LiB⁷⁺ at a bond length of 3, lowest π state: a lower bound from the local energy, built term by term

An electron moves around two fixed nuclei on the z axis: A, of charge 5, at z = −1.5, and B, of charge 3, at z = 1.5. The boron nucleus is A, not B. The electron's distances are a from A and b from B. E is the lowest level with angular momentum 1 about the z axis. In atomic units, without the constant Coulomb energy between A and B,
  H = −∇²/2 + V, with V = −5/a − 3/b.
A large variational calculation gives E ≈ −4.11146 (computed), and the continuum for this symmetry starts at 0. The task is to prove a lower bound without a basis set.

Use the prolate spheroidal coordinates λ = (a + b)/3 and μ = (a − b)/3, and let p = λ² − μ², so that λ ≥ 1, −1 ≤ μ ≤ 1 and V = 4μ/(3p) − 16λ/(3p). The lowest state is unique and has no nodes beyond those that its symmetry forces, so it is χ times a function of λ and μ, where χ = x + iy. As ∇²χ = 0, ∇²(χf) = χΔf, where Δf = ∇²f + 2∇χ·∇f/χ. Then
  |∇λ|² = 4(λ² − 1)/(9p), |∇μ|² = 4(1 − μ²)/(9p), ∇λ·∇μ = 0, Δλ = 16λ/(9p), Δμ = −16μ/(9p).

The local energy of φ = χ exp(−S) is
  W = Hφ/φ = V + ΔS/2 − |∇S|²/2.
For any state ψ of this form, integration by parts gives ⟨ψ|H − W|ψ⟩ = ∫|∇ψ − ψ∇φ/φ|²/2 ≥ 0, so E ≥ inf W (Barta's inequality). Here S must be finite inside the region. It may have cusps, but no kink across a surface, which would add a delta function to W. W is concave in the coefficients of S, so optimizing them is a convex problem with one constraint for each configuration, and only a few constraints are active. Adding a multiple of f to S changes W at the rate Δf/2 − ∇S·∇f. It can raise the best bound by at most its coefficient times the sum of these rates, weighted by the active constraints' Lagrange multipliers. Limits are for ε → 0⁺. Where W diverges, the constraint is that its leading coefficient is not negative, and the rates are those of that coefficient. The rates use the printed coefficients. Multipliers and optimized values are only computed. The multipliers add up to 1, apart from those where W diverges, and negligible ones are left out. “Proved” means that W ≥ the bound, with its denominators cleared, was verified rigorously for all configurations by Bernstein subdivision. Proved bounds are rounded down, and the gaps and their percentages come from the bounds and E as printed.

Start with S = αλ + βμ, for which
  W = −2α²(λ² − 1)/(9p) − 2β²(1 − μ²)/(9p) + 8(α − 6)λ/(9p) + 4(3 − 2β)μ/(9p).
With β = 1.5 and α = 6, E ≥ −8 is proved, which leaves a gap of 3.9 to the computed E.
At the optimum, the active constraints are:
  (1) λ = 2, μ = 1 (on the axis, 1.5 from B): W = −2α²/9 + 16α/27 − 8β/27 − 28/9, multiplier 1
  (2) λ = 1, μ = ε − 1 (at A): εW → 4α/9 + 4β/9 − 10/3, multiplier 2.7
  (3) λ = 1 + ε, μ = 1 (at B): εW → 4α/9 − 4β/9 − 2, multiplier 2
Constraint (1) lies on μ = 1, where
  W = −2α²/9 + 4(3 − 2β)/(9(λ² − 1)) + 8(α − 6)λ/(9(λ² − 1)).

Each new term comes from a scan of simple ones, with constants sized from the variational wave function. Every candidate in turn is added, with all the coefficients roughly optimized, and one is picked by how much of the gap it closes, with a penalty for a long Δf. The other candidates shown are sampled afterwards, favouring those that gain, but leaving out any that beat it or nearly tie. Pairs of the candidates shown are tried too, though some may be skipped. A pair is kept only if it looks clearly better than those tried that include the term picked and have no tiny coefficient. The search also tries dropping a term that it added earlier, or changing any constant in it. These tries are reported only when they are adopted.

Round 1. About 30 candidates are tried for a term γf, including these:
  f = ln(λ), Δf = 4(1/λ² + 3)/(9p).
  f = ln(0.2 + λ + μ), Δf = (16(λ − μ)/(0.2 + λ + μ) + 4(μ² − λ²)/(0.2 + λ + μ)²)/(9p).
  f = μ²/(5 + λ), Δf = (8(1 − 5μ²)/(5 + λ) − 16λμ²/(5 + λ)² + 8μ²(λ² − 1)/(5 + λ)³)/(9p).
  f = μ²/λ, Δf = 8(1/λ − μ²/λ³ − 6μ²/λ)/(9p).
  f = ln(2 + μ²), Δf = (8(1 − 5μ²)/(2 + μ²) + 16(μ⁴ − μ²)/(2 + μ²)²)/(9p).
With all the coefficients optimized again:
  f | rates at (1), (2), (3) | weighted sum | best γ | bound
  ln(λ) | −1.1, 0.44, 0.44 | 0.97 | no gain (meaning under about 1% of what is left to gain)
  ln(0.2 + λ + μ) | −0.76, 4.4, 0 | 11 | no gain
  μ²/(5 + λ) | −0.041, −0.16, −0.16 | −0.79 | −7.3 | −4.3
  μ²/λ | 0.28, −1.3, −1.3 | −5.8 | −1.5 | −4.5
  ln(2 + μ²) | −0.20, −0.30, −0.30 | −1.6 | −3.2 | −4.2
Keep ln(2 + μ²), so that S = αλ + βμ + γ ln(2 + μ²).
With γ = −3.2, β = 1.5 and α = 4, E ≥ −4.222 is proved, which leaves a gap of 0.11.
At the optimum, the active constraints are:
  (1) λ = 1.282, μ = −0.76 (0.78 from A): multiplier 0.98
  (2) λ = 1.3, μ = 1 (on the axis, 0.45 from B): multiplier 0.02

Round 2. About 30 candidates are tried for a term δf, including these:
  f = μ³, Δf = 8(μ − 3μ³)/(3p).
  f = μ², Δf = 8(1 − 5μ²)/(9p).
  f = ln(0.2 + μ²), Δf = (8(1 − 5μ²)/(0.2 + μ²) + 16(μ⁴ − μ²)/(0.2 + μ²)²)/(9p).
  f = 1/λ, Δf = −8(1/λ³ + 1/λ)/(9p).
With all the coefficients optimized again:
  f | rates at (1), (2) | weighted sum | best δ | bound
  μ³ | −0.34, −3.9 | −0.41 | −0.10 | −4.187
  μ² | 0.12, −2.6 | 0.066 | 0.38 | −4.198
  ln(0.2 + μ²) | −0.18, −2.1 | −0.22 | −0.28 | −4.168
  1/λ | 0.13, 0.26 | 0.13 | 0.15 | −4.200
Keep ln(0.2 + μ²), so that S = αλ + βμ + γ ln(2 + μ²) + δ ln(0.2 + μ²).
With δ = −0.3, γ = −2.5, β = 1.454 and α = 3.95, E ≥ −4.169 is proved, which leaves a gap of 0.058.
At the optimum, the active constraints are:
  (1) λ = 1.285, μ = −0.61 (1.0 from A): multiplier 0.793
  (2) λ = 1.29, μ = −1 (on the axis, 0.44 from A): multiplier 0.2
  (3) λ = 1.3, μ = 1 (on the axis, 0.45 from B): multiplier 0.007
Constraint (2) lies on μ = −1, where
  W = −2α²/9 + 4(6β − 4γ − 10δ − 9)/(27(λ² − 1)) + 8(α − 6)λ/(9(λ² − 1)).

Round 3. Try other constants in the term ln(2 + μ²), written as ln(k + μ²):
  k = 0.3: −4.291
  k = 1: −4.197
  k = 5: −4.155
  k = 10: −4.160
Keep k = 5, so that S = αλ + βμ + γ ln(5 + μ²) + δ ln(0.2 + μ²).
With δ = −0.44, γ = −4.3, β = 1.48 and α = 3.94, E ≥ −4.156 is proved, which leaves a gap of 0.045.
At the optimum, the active constraints are:
  (1) λ = 1.286, μ = −0.81 (0.71 from A): multiplier 0.784
  (2) λ = 1.284, μ = −0.27 (1.5 from A): multiplier 0.21
  (3) λ = 1.3, μ = 1 (on the axis, 0.45 from B): multiplier 0.006

Round 4. About 25 candidates are tried for a term ηf, including these:
  f = ln(λ² + μ²), Δf = 8(2 + 3λ² + 3μ²)/(9(λ² + μ²)²).
  f = ln(0.5 + λ), Δf = (16λ/(0.5 + λ) − 4(λ² − 1)/(0.5 + λ)²)/(9p).
  f = ln(λ).
  f = ln(5 + λ²), Δf = (8(5λ² − 1)/(5 + λ²) + 16(λ² − λ⁴)/(5 + λ²)²)/(9p).
With all the coefficients optimized again:
  f | rates at (1), (2), (3) | weighted sum | best η | bound
  ln(λ² + μ²) | −0.15, 0.23, −1.1 | −0.076 | −0.065 | −4.152
  ln(0.5 + λ) | −0.047, −0.027, −0.11 | −0.043 | −0.55 | −4.132
  ln(λ) | −0.089, −0.053, −0.19 | −0.082 | −0.27 | −4.134
  ln(5 + λ²) | 0.021, 0.015, 0.0032 | 0.020 | 1.1 | −4.134
Keep ln(0.5 + λ), so that S = αλ + βμ + γ ln(5 + μ²) + δ ln(0.2 + μ²) + η ln(0.5 + λ).
With η = −0.55, δ = −0.43, γ = −4.23, β = 1.507 and α = 4.247, E ≥ −4.134 is proved, which leaves a gap of 0.023.
At the optimum, the active constraints are:
  (1) λ = 1.393, μ = −0.81 (0.87 from A): multiplier 0.65
  (2) λ = 1.401, μ = −0.27 (1.7 from A): multiplier 0.25
  (3) λ = 1, μ = −0.81 (between A and B, 0.29 from A): multiplier 0.1
  (4) λ = 1 + ε, μ = 1 (at B): εW → 4α/9 − 4β/9 − 4γ/27 − 20δ/27 + 8η/27 − 2, multiplier 0.019
Constraint (3) lies on λ = 1, where
  W = 8(3α + 2η − 18)/(27(1 − μ²)) + 4(3 − 2β)μ/(9(1 − μ²)) − 16δμ²/(9(1 − μ²)(0.2 + μ²)) − 16γμ²/(9(1 − μ²)(5 + μ²)) + 4δ/(9(0.2 + μ²)) − 8δμ²/(9(0.2 + μ²)²) + 4γ/(9(5 + μ²)) − 8γμ²/(9(5 + μ²)²) − 2(β + 2δμ/(0.2 + μ²) + 2γμ/(5 + μ²))²/9.

Round 5. About 16 candidates are tried for a term ζf, including these:
  f = λμ², Δf = 8(λ − 3λμ²)/(9p).
  f = μ²/λ.
  f = μ³.
One more from the sample is left out, because its weighted sum of rates is unreliable.
With all the coefficients optimized again:
  f | rates at (1), (2), (3), (4) | weighted sum | best ζ | bound
  λμ² | −0.36, 0.66, 1.3, −0.44 | 0.053 | no gain
  μ²/λ | 0.11, 0.36, −2.1, −1.3 | −0.073 | no gain
  μ³ | −0.013, −0.28, −0.049, −1.3 | −0.11 | −0.032 | −4.1285
Keep μ³, so that S = αλ + βμ + γ ln(5 + μ²) + δ ln(0.2 + μ²) + η ln(0.5 + λ) + ζμ³.
With ζ = −0.03, η = −0.55, δ = −0.39, γ = −4.42, β = 1.59 and α = 4.245, E ≥ −4.1291 is proved, which leaves a gap of 0.018.

So far, S = 4.245λ + 1.59μ − 4.42 ln(5 + μ²) − 0.39 ln(0.2 + μ²) − 0.55 ln(0.5 + λ) − 0.03μ³
gives E ≥ −4.1291. The gap is 0.45% of the first one, and 0.43% of the binding energy. Optimized, all the terms give −4.1285, and leaving out one that was added earlier would give:
  without ln(5 + μ²): −4.38
  without ln(0.2 + μ²): −4.152
  without ln(0.5 + λ): −4.151

The search went further. Those steps are left out, as each gained little or was not proved, but they did lead to a better bound. The best one proved is E ≥ −4.1272, which leaves a gap of 0.016, and comes from
  S = 4.244λ + 1.722μ − 4.5 ln(5 + μ²) − 0.34 ln(0.2 + μ²) − 0.55 ln(0.5 + λ) − 0.07μ³ + 0.007 ln(1.2 − μ²).